Spectral gap of a quantum graph with 13 vertices and 19 wires

The wires are AC, AL, BF, BH, CE, CH, GI, IJ, IL, JK, JM, KL of length 1; AB, BD, DG, DK, EF, EH, FG of length 3. The Hamiltonian is −d²/dx², with ψ continuous and outgoing slopes that add up to zero at each vertex, so λ₁ = 0. Bound the gap λ₂. Does an extra wire raise it or lower it?

Bounds are rounded outwards (lower ones down, upper ones up). Percentages and ratios come from the printed bounds.

Cutting JM disconnects the graph, so rearrangement compares it only with an interval of the same length 33 (Nicaise): λ₂ ≥ π²/1089 ≥ 0.00906.

From above, take ψ linear on each wire, with A = 3, B = 6, C = 9, D = −9, E = 12, F = 6, G = −8, H = 10, I = −9, J = −11, K = −10, L = −6, M = −12.

wire | ℓ | ∫ψ′² | ∫ψ | ∫ψ²
AB | 3 | 3 | 27/2 | 63
AC | 1 | 36 | 6 | 39
AL | 1 | 81 | −3/2 | 9
BD | 3 | 75 | −9/2 | 63
BF | 1 | 0 | 6 | 36
BH | 1 | 16 | 8 | 196/3
CE | 1 | 9 | 21/2 | 111
CH | 1 | 1 | 19/2 | 271/3
DG | 3 | 1/3 | −51/2 | 217
DK | 3 | 1/3 | −57/2 | 271
EF | 3 | 12 | 27 | 252
EH | 3 | 4/3 | 33 | 364
FG | 3 | 196/3 | −3 | 52
GI | 1 | 1 | −17/2 | 217/3
IJ | 1 | 4 | −10 | 301/3
IL | 1 | 9 | −15/2 | 57
JK | 1 | 1 | −21/2 | 331/3
JM | 1 | 1 | −23/2 | 397/3
KL | 1 | 16 | −8 | 196/3
all | 33 | 997/3 | −11/2 | 6511/3

With its mean removed, λ₂ ≤ (997/3)/(6511/3 − (−11/2)²/33) = 3988/26033 ≤ 0.1532.

On all such functions, ∫ψ′² − 0.15∫ψ² has the diagonal (2.083, 2.267, 2.85, 0.55, 1.317, 1.317, 1.317, 2.083, 2.85, 2.85, 2.083, 2.85, 0.95) and the off-diagonals −1.025 for ℓ = 1 and −0.4083 for ℓ = 3. Of its pivots 2.08, 2.19, 2.33, 0.473, 0.865, 0.513, 0.302, −9.11, 1.97, 2.32, 1.23, 1.29, 0.040, one is negative, so these functions' gap exceeds 0.15. The rest of a general ψ vanishes at the vertices, adds its energy without a cross term, and costs at least π²/9. By Cauchy–Schwarz, 1/λ₂ ≤ 1/0.15 + 9/π², so λ₂ ≥ 0.1319. Dividing the wires into equal elements, the same two arguments give:

length | nodes | lower | upper | width/upper | time
1 | 27 | 0.1422 | 0.1444 | 1.5% | 3 ms
1/2 | 60 | 0.14253 | 0.14306 | 0.37% | 5 ms
1/4 | 126 | 0.14260 | 0.14274 | 0.098% | 10 ms
1/8 | 258 | 0.142620 | 0.142654 | 0.024% | 50 ms

On a wire of length ℓ, a solution of energy k² is fixed by its end values, which allows an exact count. The number of levels below k² is Σ⌊kℓ/π⌋ plus the number of negative Gaussian pivots of the vertex matrix with diagonal Σ cot kℓ and off-diagonals −1/sin kℓ.

Here every kℓ is below π, so only the pivots count.

k | pivots, A to M | count
0.37765 | 5.51, 5.76, 6.18, 1.19, 2.26, 1.26, 0.370, −58.9, 5.17, 6.14, 3.12, 3.28, 0.00034 | 1
0.37766 | 5.51, 5.76, 6.18, 1.19, 2.26, 1.26, 0.370, −59.0, 5.17, 6.14, 3.12, 3.28, −2.0×10⁻⁵ | 2

The count alone gives 0.1426195 ≤ λ₂ ≤ 0.1426271, and its lower bound is 16 times the first one. The elements' best lower bound is sharper, so in all 0.142620 ≤ λ₂ ≤ 0.1426271.

An extra wire adds both a connection and some length. The same count is repeated for four of the 78 pairs of vertices, starting where the trial ψ differs most.

added | ℓ | trial ψ at its vertices | new λ₂ ≥ | new λ₂ ≤ | change of midpoint
EM | 1 | 12, −12 | 0.20273 | 0.20274 | +42%
EM | 3 | 12, −12 | 0.17716 | 0.17717 | +24%
EM | 8 | 12, −12 | 0.11149 | 0.11150 | −22%
FJ | 1 | 6, −11 | 0.17939 | 0.17940 | +26%
FJ | 3 | 6, −11 | 0.16341 | 0.16342 | +15%
FJ | 8 | 6, −11 | 0.12747 | 0.12748 | −11%
AC | 1 | 3, 9 | 0.14868 | 0.14869 | +4.2%
AC | 3 | 3, 9 | 0.13882 | 0.13883 | −2.7%
AC | 8 | 3, 9 | 0.10488 | 0.10489 | −26%
GL | 1 | −8, −6 | 0.14070 | 0.14071 | −1.3%
GL | 3 | −8, −6 | 0.13468 | 0.13469 | −5.6%
GL | 8 | −8, −6 | 0.10432 | 0.10433 | −27%

Among these, the largest rise is 42%, for EM of length 1, and the largest fall is 27%, for GL of length 8.